Josephson array at offset charge 1/4 on the anisotropic triangular lattice: moment bootstrap

On the infinite anisotropic triangular lattice (parallel chains, joined by zigzag bonds), each site has a phase θ and an integer charge n = −i∂/∂θ. A site has 2 chain bonds and 4 zigzag bonds. With ν = n − 1/4 and θ_ij = θ_i − θ_j,
H = ½ Σ ν_i² − (1/3) Σ_chain cos θ_ij − (1/12) Σ_zigzag cos θ_ij.
Bound the ground-state energy per site, e.

Bounds and proved ranges are rounded outwards (lower ends down, upper ends up). Gaps come from the rounded bounds.

A first lower bound is an uncertainty relation. Let C + iS = (1/3) Σ_chain exp i(θ − θ_j) + (1/12) Σ_zigzag exp i(θ − θ_j) around a site, so that C² + S² ≤ 1. For A = ν − i(0.6)S, A†A ≥ 0 reads ν² ≥ 0.6C − 0.36S². A site's energy is at least ½ν² − ½C ≥ 0.18C² − 0.2C − 0.18, so e ≥ −53/225. Using instead ν² ≥ 1/16 and C ≤ 1 gives −15/32.

Trial states give the upper bounds −0.0708 from a mean-field product with ⟨n⟩ = 0.23 and |⟨exp iθ⟩| = 0.69; −0.0800 from a product of clusters of 4 sites.

The bootstrap works with the moments of a large periodic lattice's ground state, which stays a ground state when averaged over the space group, complex conjugation and the global phase. Let 1 be a neighbour of site 0 across a chain bond and 2 be a neighbour across a zigzag bond, with a prime for another such neighbour, and average over the choices. Products are Weyl-ordered. Then
e = ½⟨ν²⟩ − (1/3)⟨cos(θ₀ − θ₁)⟩ − (1/6)⟨cos(θ₀ − θ₂)⟩.
Minimizing this under constraints that the ground state obeys gives a lower bound. For any operators O, the matrix ⟨O†O′⟩ is positive (positivity), and ⟨[H, O]⟩ = 0 (stationarity). As no O can lower the energy, the matrix G(O, O′) = ½⟨O†[H, O′] + O′†[H, O]⟩ is positive too (stability). For example,
⟨[H, ν₀ exp i(θ₀ − θ₁)]⟩ = −1/6 − (1/6)⟨cos(θ₁ − θ₁′)⟩ − (1/6)⟨cos(θ₁ − θ₂)⟩ − ⟨ν₀ν₁ cos(θ₀ − θ₁)⟩ + ⟨ν₀² cos(θ₀ − θ₁)⟩ + (1/6)⟨cos(2θ₀ − 2θ₁)⟩ + (1/6)⟨cos(2θ₀ − θ₁ − θ₁′)⟩ + (1/6)⟨cos(2θ₀ − θ₁ − θ₂)⟩ = 0
⟨[H, ν₀ exp i(θ₀ − θ₂)]⟩ = −1/24 − (1/3)⟨cos(θ₁ − θ₂)⟩ − (1/8)⟨cos(θ₂ − θ₂′)⟩ − ⟨ν₀ν₂ cos(θ₀ − θ₂)⟩ + ⟨ν₀² cos(θ₀ − θ₂)⟩ + (1/24)⟨cos(2θ₀ − 2θ₂)⟩ + (1/3)⟨cos(2θ₀ − θ₁ − θ₂)⟩ + (1/8)⟨cos(2θ₀ − θ₂ − θ₂′)⟩ = 0
G(exp(iθ), exp(iθ)) = 1/2 + ⟨ν⟩
G(exp(−iθ), exp(−iθ)) = 1/2 − ⟨ν⟩
G(exp i(θ₀ − θ₁), exp i(θ₀ − θ₁)) = 1

The first rung is positivity for the operators 1, ν₀, and ν_j and exp ±iθ_0j for the 6 neighbours j of site 0. Later rungs add stationarity and stability, which grow with the moments in use, and these groups of operators (not counting any that the first rung has):
phases (19 operators): exp iθ within two steps
two-step (54 operators): exp iθ_ik for two-step paths ijk that contain site 0
doubles (12 operators): exp 2iθ_ij on bonds at site 0
kicks (76 operators): exp iθ_i times 1, ν_i, ν_j or exp iθ_ij, and adjoints, on the same bonds
currents (24 operators): ν_i exp ±iθ_ij there
integers: ⟨O†N(N − 1)O′⟩ is positive for phase factors O, as N = n₀ or n₀ + n_j is a whole number
Each dual certificate is checked in interval arithmetic. Its residual is controlled by a priori bounds from ⟨ν²⟩ ≤ 1.1, which holds because e is at most the energy of n = 0.

Each row keeps the earlier constraints. Where there was a choice, the first column shows the gap that each candidate would leave, and the best was taken. Gaps to −0.0800 are relative to the best trial state's gain over the state n = 0, which is 1/32 + 0.0800 ≈ 0.1113.
gap if added | added | moments | largest matrix | e ≥ | gap | seconds (other candidates excluded)
– | first rung | 31 | 20 | −0.1765 | 87% | 0.02
phases 87%, two-step 70%, doubles 59%, kicks 46%, currents 46%, integers 87%, stationarity 87%, stability 87% | kicks | 123 | 38 | −0.1308 | 46% | 0.08
phases 46%, two-step 45%, doubles 46%, currents 46%, integers 41%, stationarity 44%, stability 46% | integers | 243 | 38 | −0.1260 | 41% | 0.1
phases 41%, two-step 40%, doubles 41%, currents 38%, stationarity 40%, stability 41% | currents | 249 | 44 | −0.1228 | 38% | 0.2
phases 38%, two-step 30%, doubles 36%, stationarity 36%, stability 38% | two-step | 1298 | 98 | −0.1130 | 30% | 2
phases 30%, doubles 28%, stationarity 28%, stability 30% | doubles | 1381 | 110 | −0.1111 | 28% | 2
phases 28%, stationarity 27%, stability 28% | stationarity | 1381 | 110 | −0.1098 | 27% | 2
phases 27%, stability 27% | phases | 1381 | 110 | −0.1098 | 27% | 3
– | stability | 1570 | 110 | −0.1098 | 27% | 3
The last rung has 64 stationarity equations. Its gap is 37% without currents, 35% without two-step, 34% without integers, 28% without stationarity, 28% without doubles and still 27% without any one of kicks, stability or phases.

Some optimal moments of the first and last rungs follow. They are uncertified, and quantities at an optimum use their unrounded values. Extremizing a moment on the last rung, with the energy held below the best trial state's, proves a range for it. A dash marks a first-rung moment that isn't in e.
moment | first rung | last rung | proved range
⟨ν⟩ | – | −0.05 | −0.20 to 0.18
⟨ν²⟩ | 0.20 | 0.31 | 0.20 to 0.45
⟨cos(θ₀ − θ₁)⟩ | 0.57 | 0.55 | 0.38 to 0.63
⟨cos(θ₀ − θ₂)⟩ | 0.51 | 0.49 | 0.20 to 0.60
⟨ν₀ν₁⟩ | – | −0.08 | −0.21 to 0.04
⟨cos(2θ₀ − 2θ₁)⟩ | – | 0.09 | −0.02 to 0.17
The mean charge ⟨n⟩ = ⟨ν⟩ + 1/4 is strictly between 0 and 1, which excludes a Mott insulator of integer filling. In all, −0.1098 ≤ e ≤ −0.0800. Fitted to the last rung's moments, the operator A ≈ ν₀ + 0.047 − 0.31i Σ_chain sin θ_0j − 0.15i Σ_zigzag sin θ_0j + 0.059i Σ_chain sin 2θ_0j + 0.048i Σ_zigzag sin 2θ_0j has ⟨A†A⟩ = 0.0071 before rounding, against 0.31 for its first term alone, so its square is a nearly tight constraint.

With kicks, integers, currents, two-step and doubles added, at other Josephson couplings:
factor | e ≥ | trial state's e | ⟨ν⟩
1/4 | 0.02662 | 0.02740 | −0.253 to −0.234
1/2 | 0.0009 | 0.017 | −0.28 to 0.05
2 | −0.412 | −0.369 | −0.30 to 0.29
4 | −1.131 | −1.084 | −0.31 to 0.31